Delsarte–Yudin bounds for 60 axes on ℝP³ with the Riesz repulsion 1/√r

N = 60 undirected axes in ℝ⁴ act as classical particles. Two at an angle θ have the distance r = sin θ. (As unit quaternions they are orientations of a rigid body, and θ is half the rotation angle.) The energy E sums 1/√r over all 1770 pairs, and E₀ is its minimum.

Bounds are rounded outwards (lower ones down, upper ones up). Gaps come from the printed bounds.

With t = cos²θ, a pair has f(t) = 1/(1 − t)^(1/4). The zonal polynomials of ℝP³ are P₁ = (4t − 1)/3, P₂ = (16t² − 12t + 1)/5, P₃ = (64t³ − 80t² + 24t − 1)/7, P₄ = (256t⁴ − 448t³ + 240t² − 40t + 1)/9, P₅ = (1024t⁵ − 2304t⁴ + 1792t³ − 560t² + 60t − 1)/11, … By the addition theorem, each structure factor S_k = 1 + (1/30) Σ_pairs P_k(t) is a sum of squares. For h = Σ c_k P_k,
E = 1800 c₀ − 30 h(1) + Σ_pairs (f − h) + 30 Σ_(k≥1) c_k S_k,
so E₀ ≥ 1800 c₀ − 30 h(1) if h ≤ f and c₁, c₂, … ≥ 0.

Where should h touch f? The uniform moments are ⟨t^j⟩ = 1/4, 1/8, 5/64, 7/128, 21/512, 33/1024, … If S₁ to S_m vanished, a particle's 59 partners would have Σ t^j = 60⟨t^j⟩ − 1 = 14, 13/2, 59/16, 73/32, 187/128, 239/256, … up to j = m. Rule m, the Gauss or Radau quadrature for these sums, puts w partners at each root t of a polynomial. As f's derivatives are nonnegative, its Hermite interpolant there is an h ≤ f. Each has c_k ≥ 0, and proves E₀ ≥ 30 Σ w f. The last column is the rule's own 1 + Σ w P_(m+1)(t), which no real configuration can make negative. All entries are calculated from the unrounded t and w.
m | polynomial | t (w) | f(t) | lower bound | S_(m+1)
1 | 59t − 14 | 0.237 (59) | 1.070 | 1894.0 | −10
2 | t(28t − 13) | 0 (28.85), 13/28 (30.15) | 1.000, 1.169 | 1922.7 | −6.1
3 | 40t² − 27t + 2 | 0.085 (41.19), 0.590 (17.81) | 1.022, 1.250 | 1931.15 | −3.3
4 | t(160t² − 136t + 21) | 0 (17.86), 0.203 (28.41), 0.647 (12.73) | 1.000, 1.058, 1.298 | 1933.305 | −0.55
5 | 400t³ − 360t² + 66t − 1 | 0.017 (22.08), 0.230 (24.77), 0.653 (12.14) | 1.004, 1.068, 1.303 | 1933.4370 | 4.4
At m = 6, the rule has a root outside (0, 1). Rule 5 has S₇ = 0.86, S₈ = −1.9, S₉ = 2.8, S₁₀ = 0, S₁₁ = 2.2.

For an explicit h of degree 4, round the nodes to 0, 0.2, 0.2, 0.65, 0.65 (doubled where h is tangent). Calculated unrounded and shown to 6 decimals, f's divided differences are
order 0: 1, 1.057371, 1.057371, 1.300119, 1.300119
order 1: 0.286856, 0.330429, 0.539439, 0.928656
order 2: 0.217861, 0.464467, 0.864928
order 3: 0.379394, 0.889913
order 4: 0.785415
h = 1 + 0.286856t + 0.217861t(t − 0.2) + 0.379394t(t − 0.2)² + 0.785415t(t − 0.2)²(t − 0.65)
= 1 + 0.238039t + 0.301728t² − 0.445292t³ + 0.785415t⁴
= 1.10539 + 0.418108 P₁ + 0.227151 P₂ + 0.101629 P₃ + 0.027612 P₄.
Here f − h = t(t − 0.2)²(t − 0.65)² f⁽⁵⁾(ξ)/120 ≥ 0, h(1) = 1.87989 and E₀ ≥ 1933.30.

Rule 5 violates S₈ ≥ 0. Linear programs go further, with h ≤ f proved in interval arithmetic.
degree | k > 5 held at S_k ≈ 0 | nearest shells t (w) with w ≥ 0.01, uncertified | lower bound | next S_k ≤ −0.002 (k ≤ 20) | seconds
8 | 7, 8 | 0.095 (12), 0.25 (20), 0.655 (12) | 1933.4511863 | – | 0.05

The best of 1000 numerical descents has, numerically, the same distances around every particle. Its pairs lie at t = 0 (×450), 0.095 (×360), 1/4 (×600), 0.655 (×360), where f = 1.000, 1.025, 1.075, 1.304 (at the unrounded t). Its verified energy gives 1933.4511863 ≤ E₀ ≤ 1933.4511864. Random positions average 1969.72, so the correlation energy (the amount that the upper bound saves) is 36.27. Relative to the correlation energy, the gap is 109% at degree 1, 30% at 2, 6.3% at 3, 0.40% at 4, 0.039% at 5 and under 10⁻⁵% at 8.

This configuration is thus optimal to the accuracy shown. Numerically it has S₁ = 0, S₂ = 0, S₃ = 0, S₄ = 0, S₅ = 0, S₆ = 4.62, S₇ = 0, S₈ = 0, S₉ = 0, S₁₀ = 2.86.